The form factor and mean inverse square radius of a donor with a central-cell attraction, for l = 1

One particle moves in the 3D continuum with H = −½∇² + V, where V = −1/r − exp(−r/2)/(2r). Its lowest state with angular momentum l = 1 is ψ, with energy E₀. Enclose the form factor F = ⟨sin(qr)/(qr)⟩ at q = 1/3 and the mean inverse square radius ⟨1/r²⟩, using trial functions that are r exp(−κr) times a polynomial of n terms. Bounds are rounded outwards. Widths are taken from the printed bounds; other table entries, intermediate steps and diagnostics use unrounded values.

The bound τ is rounded up, except where it multiplies another number. The table's energies E and the margin after “within” are rounded up too.

The exponential is at most 1, so V ≥ −3/(2r), and the second l = 1 level is at least that Coulomb problem's, β = −1/8.

Take the radial trial function φ = g = r exp(−2r/3). Averages over the density g²r² are [rᵏ exp(−μr)] = (128/729)(k + 4)!/(4/3 + μ)^(k + 5). Hφ = hg, with h = 1/(3r) − 2/9 − exp(−r/2)/(2r). So E = [h] = 1/9 − 2/9 − 2048/43923 = −20785/131769 ≈ −0.15774, and [h²] ≈ 4/243 − 4/81 + 4/81 − 0.01899621 + 8192/395307 + 64/9261 ≈ 0.0250985, which before rounding leaves the variance σ² ≈ 0.00021721. By Temple and Eckart, φ's angle to ψ has tan θ ≤ τ = σ/(β − E) = 0.014738/0.032738 ≈ 0.4502.

Expanding ⟨ψ|A|φ⟩ about either state shows that their means differ by at most τ(Δ + Δ_ψ), where Δ and Δ_ψ are the standard deviations of A in φ and ψ. For A = sin(r/3)/(r/3), φ has ⟨A⟩ = 61440/83521 ≈ 0.7356 and ⟨A²⟩ = 218/375, so Δ = 0.2005. The gap limits ψ's spread: Aψ's excited part has the energy ½⟨A′²⟩, so Δ_ψ² ≤ ⟨A′²⟩/(2(β − E)) ≤ 0.6514², as |A′| ≤ 1/6. So ⟨A⟩ ≤ 0.7356 + 0.4502×(0.2005 + 0.6514) ≈ 1.120, and likewise ⟨A⟩ ≥ 0.352. Trivially, also ⟨A⟩ ≤ 1.

For A = 1/r², Hardy's inequality for l = 1 gives A ≤ 8T/9. For l = 1, the kinetic energy T obeys T/2 − 3/(2r) ≥ −9/16, so T ≤ 2(H + 9/16). The error δ = φ − ψ cos θ has ‖δ‖² ≤ τ²/(1 + τ²) = 0.169 and, by Temple, ⟨δ|H − E₀|δ⟩ = E − E₀ ≤ σ²/(β − E) = 0.0066347. So ⟨δ|T|δ⟩ ≤ 2(0.00663 + 0.169×0.4048) ≈ 0.150. In φ, ⟨A⟩ = 4/27 ≈ 0.1481, and since √⟨A⟩ is a norm, cos θ √⟨A⟩ in ψ is within 0.365 of 0.3849. That gives [0.000, 0.676].

Each row takes the round κ with the least τ, in a range set by a numerical estimate of ⟨r⟩, with round coefficients up to n = 2 and Ritz vectors beyond, all evaluated in exact rationals. The times leave out the search:
n | κ | ms | E | σ | τ | F in φ | in ψ | ⟨1/r²⟩ in φ | in ψ
1 | 2/3 | 0.4 | −0.157738 | 0.0147 | 0.451 | 0.7356 | [0.35, 1.00] | 0.1481 | [0.000, 0.676]
2 | no smaller τ found | – | – | – | – | – | – | – | –
3 | 3/4 | 4 | −0.158304 | 0.00200 | 0.0602 | 0.7098 | [0.657, 0.762] | 0.1407 | [0.103, 0.184]
4 | no smaller τ found | – | – | – | – | – | – | – | –
6 | 3/4 | 4 | −0.158317 | 0.000265 | 0.00795 | 0.7083 | [0.701, 0.716] | 0.1404 | [0.135, 0.146]
8 | 4/5 | 8 | −0.158317 | 3.04×10⁻⁵ | 0.000913 | 0.7083 | [0.7075, 0.7092] | 0.1404 | [0.1397, 0.1410]
12 | 4/5 | 16 | −0.158317 | 8.28×10⁻⁷ | 2.49×10⁻⁵ | 0.708345 | [0.708323, 0.708367] | 0.140392 | [0.140375, 0.140409]

The last intervals are 0.0062% and 0.024% of their middles wide. Finite differences (uncertified) give F = 0.7083 and ⟨1/r²⟩ = 0.1404, and the rest of the spectrum from −0.063, so β keeps 35% of the gap. The worked φ's true tan θ is 0.068, against 0.46. For F, the true Δ_ψ is 0.224, against the last row's bound of 0.646.